Choosing moments to bound the energy of a ring of 6 sites in the extended Hubbard model

The six sites have one orbital each, and the six bonds are 1–2–3–4–5–6 and 1–6. The Hamiltonian is H = −t Σ hᵢⱼ + U Σ nᵢ↑nᵢ↓ + V Σ (nᵢ − 1)(nⱼ − 1), where hᵢⱼ = Σσ (c†ᵢσ cⱼσ + h.c.) hops along a bond. Here t = 1, U = 8 and V = 1.5 on the bonds, so energies are in units of t.

E₀ is the lowest energy of this finite lattice model with six electrons. Which of nine families of constraints raise a lower bound on it most cheaply?

Bounds are rounded outwards (lower ones down, upper ones up, after a tiny safety margin that can shift even round values). Unless stated otherwise, gaps and percentages come from the printed numbers.

The one-electron levels are ±2 and ±1 (twice), so six free electrons close a shell below a gap of 2.000, at a total of −8.00. With the interaction, the best determinant found, which breaks spin symmetry with |n↑ − n↓| up to 0.91, gives E₀ ≤ −1.795, and a Lanczos vector of spin 0 over 400 determinants gives E₀ ≤ −2.440. Their difference, 0.645, serves as the correlation energy.

A ground state makes the matrix ⟨A†B⟩ positive semidefinite for A, B in any list of operators, and has ⟨A†(Σnᵢ − 6)⟩ = 0, so the least ⟨H⟩ under these conditions is a lower bound. The first list has 1, cᵢσ, nᵢ, nᵢ↑nᵢ↓, cᵢ↑cᵢ↓, the spins Sᵢ and their adjoints. Averaging over spin rotations, particle–hole conjugation and the 12 permutations of the sites that preserve H leaves 15 unknown moments, and the bound is −8.001, which up to rounding is no better than dropping the interaction. No state has the optimal moments found. They make site 1 empty, single and double with probabilities p₀ = 0.000, p₁ = 1.000 and p₂ = 0.000, for which Cauchy–Schwarz limits √(⟨h₁₂⟩² + ⟨h₁₆⟩²) to √(8p₁)(√p₀ + √p₂) = 0.00, yet they have √(1.333² + 1.333²) = 1.89.

At site 1 the equations of motion are
  [c₁↑, H] = −c₂↑ − c₆↑ + 8n₁↓c₁↑ + φc₁↑,
  [n₁↓c₁↑, H] = 8n₁↓c₁↑ + φn₁↓c₁↑ − (n₁↓c₂↑ − S⁻₁c₂↓ + c†₂↓c₁↑c₁↓) − (n₁↓c₆↑ − S⁻₁c₆↓ + c†₆↓c₁↑c₁↓),
where φ = 1.5(n₂ − 1) + 1.5(n₆ − 1) is the potential of the other sites.
They suggest some of these nine candidates, each taken together with adjoints, spin-rotated images and i ↔ j:
- Hubbard operators: nᵢ↓cᵢ↑ on the 6 sites
- bond hops: c†ᵢσ cⱼσ′ on the 6 bonds
- spin-dressed electrons: Sᶻᵢcⱼ↑ + S⁻ᵢcⱼ↓ on the 6 bonds
- pair-dressed holes: c†ⱼ↓cᵢ↑cᵢ↓ on the 6 bonds
- spin-dressed Hubbard operators: Sᶻᵢ(nⱼ↓ − ½)cⱼ↑ + S⁻ᵢ(nⱼ↑ − ½)cⱼ↓ on the 6 bonds
- distant charge dressings: nᵢcₖ↑ on the 6 pairs i, k two bonds apart
- two-site density matrices: ρ ⪰ 0 on the 6 bonds
- three-site density matrices: ρ ⪰ 0 on the 6 connected triples
- stationarity conditions: ⟨[H, A†B]⟩ = 0, true of any eigenstate, for A and B of the form cᵢ↑ or nᵢ↓cᵢ↑

Each round tries every candidate left. The table gives the share of the remaining gap that it closes, and in brackets the moments that it adds. Of those that close at least 2% and a third of the round's largest share, the best per added moment is kept. A row ends when its family is kept. We stop after six rounds. Figures for sets whose bounds aren't printed use unrounded values.

candidate | round 1 | round 2 | round 3 | round 4 | round 5 | round 6
Hubbard operators | 79% (3) | 68% (2)
bond hops | 88% (13) | 82% (13) | 48% (13) | 41% (13) | 30% (12) | 3% (9)
spin-dressed electrons | 0% (7) | 35% (6) | 46% (8) | 57% (11)
pair-dressed holes | 51% (6) | 25% (6) | 8% (8) | 1% (11) | 3% (15) | 8% (11)
spin-dressed Hubbard operators | 0% (8) | 14% (7) | 47% (8)
distant charge dressings | 0% (7) | 6% (7) | 36% (9) | 20% (13) | 16% (15) | 16% (13)
two-site density matrices | 34% (1)
three-site density matrices | 90% (24) | 85% (23) | 66% (22) | 63% (19) | 62% (16)
stationarity conditions | 0% (2) | 0% (2) | 0% (2) | 0% (2) | 0% (2) | 0.4% (1)

round | added | moments | largest block | seconds for the kept set | E₀ ≥ | gap/correlation energy
1 | two-site density matrices | 16 | 3 | 0.04 | −6.091 | 566%
2 | Hubbard operators | 18 | 4 | 0.04 | −3.621 | 183%
3 | spin-dressed Hubbard operators | 26 | 7 | 0.06 | −3.071 | 98%
4 | spin-dressed electrons | 37 | 10 | 0.05 | −2.712 | 42%
5 | three-site density matrices | 53 | 10 | 0.08 | −2.544 | 16%
6 | distant charge dressings | 66 | 13 | 0.1 | −2.527 | 13%

The spin-dressed electrons work together with the two-site density matrices: they raise the bound by under 0.001 in round 1, but by 1.278 in round 2. Once the Hubbard operators are in, the gain from bond hops falls from 2.975 to 0.563. Leaving one family out of the final set multiplies its gap by 1.00 (two-site density matrices), 2.3 (Hubbard operators), 2.6 (spin-dressed Hubbard operators), 2.1 (spin-dressed electrons), 2.6 (three-site density matrices) and 1.20 (distant charge dressings).

Here are some uncertified moments of the optima found, beside the symmetry-averaged trial state's. Some spin correlations are left out.

moment | round 1 | round 2 | round 6 | trial state
⟨n₁↑n₁↓⟩ | 0.064 | 0.076 | 0.057 | 0.054
⟨h₁₂⟩ | 1.333 | 0.982 | 0.789 | 0.760
⟨S₁·S₂⟩ | – | – | −0.416 | −0.401

With the multipliers checked in interval arithmetic, the families kept give −2.527 ≤ E₀ ≤ −2.440. For other values of V, here is the bracket with the first list and Hubbard operators, and the share of it that one more family closes.

V | 0 | 1 | 2 | 4 | 8
E₀ ≤ | −2.048 | −2.294 | −2.607 | −3.892 | −24.747
E₀ ≥ | −2.602 | −3.212 | −4.129 | −8.001 | −26.602
bond hops | 0% | 35% | 59% | 86% | 85%
spin-dressed electrons | 52% | 32% | 16% | 0% | 4%
pair-dressed holes | 6% | 4% | 3% | 0% | 5%
spin-dressed Hubbard operators | 55% | 28% | 11% | 0% | 4%
distant charge dressings | 1% | 26% | 44% | 65% | 83%
two-site density matrices | 0% | 0% | 0% | 0% | 0%
three-site density matrices | 41% | 59% | 71% | 78% | 95%
stationarity conditions | 0% | 0% | 0% | 0% | 0%